The lowest energy per electron in the attractive Hubbard model on the chain of edge-sharing hexagons

Spin-½ electrons move on an infinite one-dimensional lattice with sites A, B, C and D in each cell. Each cell's bonds, with the far end's cell offset in brackets, are of two types:
  α (legs): A–B, C–D, B–A(1), D–C(1), with t = 1
  β (rungs): A–C, with t = 1.5
Coordination numbers are 3 for A and C, and 2 for B and D.

  H = −Σ_bonds t T_ij + Σ_sites U d_i,

with T_ij = Σ_σ (c†_iσ c_jσ + h.c.), n_i = n_i↑ + n_i↓ and d_i = n_i↑ n_i↓. Here U = −2. What is the least x = x_c for which H + xN ≥ 0 at every electron number N? Then −x_c is the infimum of the energy per electron.

Bounds are rounded outwards (lower ones down, upper ones up), and Lanczos's values of Δ up; a tiny safety margin can shift even round values. Percentages come from the printed bounds.

A lower bound on x_c. A pair of energy Δ shows that x_c ≥ −Δ/2. At wave number k the one-electron levels solve ε⁴ − (6.25 + 4 cos k)ε² + 6 + 8 cos k + 2 cos 2k = 0. Apply 2 c†_A↑ c†_A↓ + c†_B↑ c†_B↓ + 2 c†_C↑ c†_C↓ + c†_D↑ c†_D↓, summed over the cells R with phase exp(ikR) at k = 0, to the empty lattice. Lanczos's recursion from this state has the diagonal elements −2, 0, −8/329, ≈0.053760, ≈−0.046928 and squared couplings 14.4, 8.225, ≈10.673, ≈6.8893. Numbers marked ≈ are rounded from exact fractions, which the later steps use. Two vectors give Δ = −1 − √(1 + 14.4) ≤ −4.9242, and further ones −5.5478, −5.8263 and −5.9176.
A larger basis has every configuration, up to translation, that H reaches in a few steps from a pair within one site. With 160 of them, the lowest Δ is about −5.999 at k = 0, −5.971 at π/6, −5.888 at π/3, −5.756 at π/2, −5.588 at 2π/3, −5.416 at 5π/6 and −5.328 at π. At k = 0 the proved bounds are:
steps | configurations | x_c is at least
1 | 14 | 2.4698
2 | 30 | 2.7748
3 | 48 | 2.9312
4 | 64 | 2.9702
6 | 96 | 2.9938
9 | 144 | 2.9993
12 | 192 | 2.9999
One electron at k = 0 has energy at most −2.8860, so x_c ≥ 2.886, which is no better.

An upper bound. Spread the terms of one cell of H + xN over equivalent places in a cluster operator h, or in several (I, II, …). The whole is then a positive sum of symmetric copies of these, so if the empty state is lowest in each, it is an exact ground state. The table has the least x for which this was proved, with each type of term's total shared equally and with the shares optimized. In equal sharing, each of several clusters counts once for every symmetric copy that it has per cell. The equivalent sites are A ~ C and B ~ D. Sites are named by position, so B1 is site B of cell 1.
row | sites | bonds | equal weights | optimized | excess over 2.9999 | seconds
(a) | A0 C0; A0 B0 | 1β; 1α | 5.028 | 3.394 | 13% | <0.1
(b) | A0 B0 C0 | 1α 1β | 3.675 | 3.277 | 9.2% | <0.1
(c) | A0 B0 C0 D0 | 2α 1β | 3.241 | 3.241 | 8.0% | <0.1
(d) | B0 A1 B1 C1 | 2α 1β | 3.595 | 3.226 | 7.5% | <0.1
(e) | A0 B0 C0 A1 C1 | 2α 2β | 3.505 | 3.143 | 4.8% | 0.1
(f) | A0 B0 A1 B1 C1 | 3α 1β | 3.724 | 3.155 | 5.2% | 0.1
(g) | A0 B0 C0 D0 A1 C1 | 4α 2β | 3.126 | 3.126 | 4.2% | 0.1
(h) | A0 B0 A1 B1 C1 A2 | 4α 1β | 4.116 | 3.121 | 4.0% | 0.2
(i) | A0 B0 C0 D0 A1 B1 C1 | 5α 2β | 3.227 | 3.107 | 3.6% | 1
(j) | A0 B0 D0 A1 B1 C1 D1 | 5α 1β | 3.748 | 3.117 | 3.9% | 0.6

Row (a), with sites numbered from 1 as listed, has bonds β 12 in I and α 12 in II. At x = 3.4, take
  h on I = −1.5 T_12 − 4.668(d_1 + d_2)/2 + 4.39(n_1 + n_2)/2.
  h on II = −4 T_12 + 0.668 d_1 − 4 d_2 + 2.41 n_1 + 6.8 n_2.
With 1, 2, … electrons the lowest levels are all positive: about 0.70, 0.004, 2.75, 4.11 on I; 0.04, 0.02, 8.15, 15.09 on II. So x_c ≤ 3.4. The table's 3.394 has a separate certificate, not shown, with less rounded coefficients.

Row (b) has bonds α 12, β 13. At x = 3.28, take
  h = −4 T_12 − 1.5 T_13 − 4.871 d_1 + 0.871 d_3 − 4 d_2 + 5.806 n_1 + 0.754 n_3 + 6.56 n_2.
The levels are all positive: about 0.07, 0.009, 1.81, 3.82, 12.20, 18.24. So x_c ≤ 3.28. The table's 3.277 has a separate certificate.

Row (c) has bonds α 12 34, β 13. At x = 3.25, take
  h = −4(T_12 + T_34)/2 − 1.5 T_13 − 4(d_1 + d_3)/2 − 4(d_2 + d_4)/2 + 6.5(n_1 + n_3)/2 + 6.5(n_2 + n_4)/2.
The levels are all positive: about 0.36, 0.02, 1.48, 2.24, 5.98, 9.02, 13.86, 18.00. So x_c ≤ 3.25. The table's 3.241 has a separate certificate.

Row (e) has bonds α 12 24, β 13 45. At x = 3.15, take
  h = −4(T_12 + T_24)/2 − 1.5(T_13 + T_45)/2 − 3.588(d_1 + d_4)/2 − 0.412(d_3 + d_5)/2 − 4 d_2 + 4.956(n_1 + n_4)/2 + 1.344(n_3 + n_5)/2 + 6.3 n_2.
The levels are all positive: about 0.13, 0.01, 0.33, 0.52, 1.65, 2.56, 4.58, 6.03, 12.71, 17.20. So x_c ≤ 3.15. The table's 3.143 has a separate certificate.

Row (i) is best, and equal weights reach only 3.126. Result: 2.9999 ≤ x_c ≤ 3.107. So no larger complex can lie more than 0.1071 per electron below the best of the trial states. The upper bound comes from row (i), by a separate certificate that is not shown.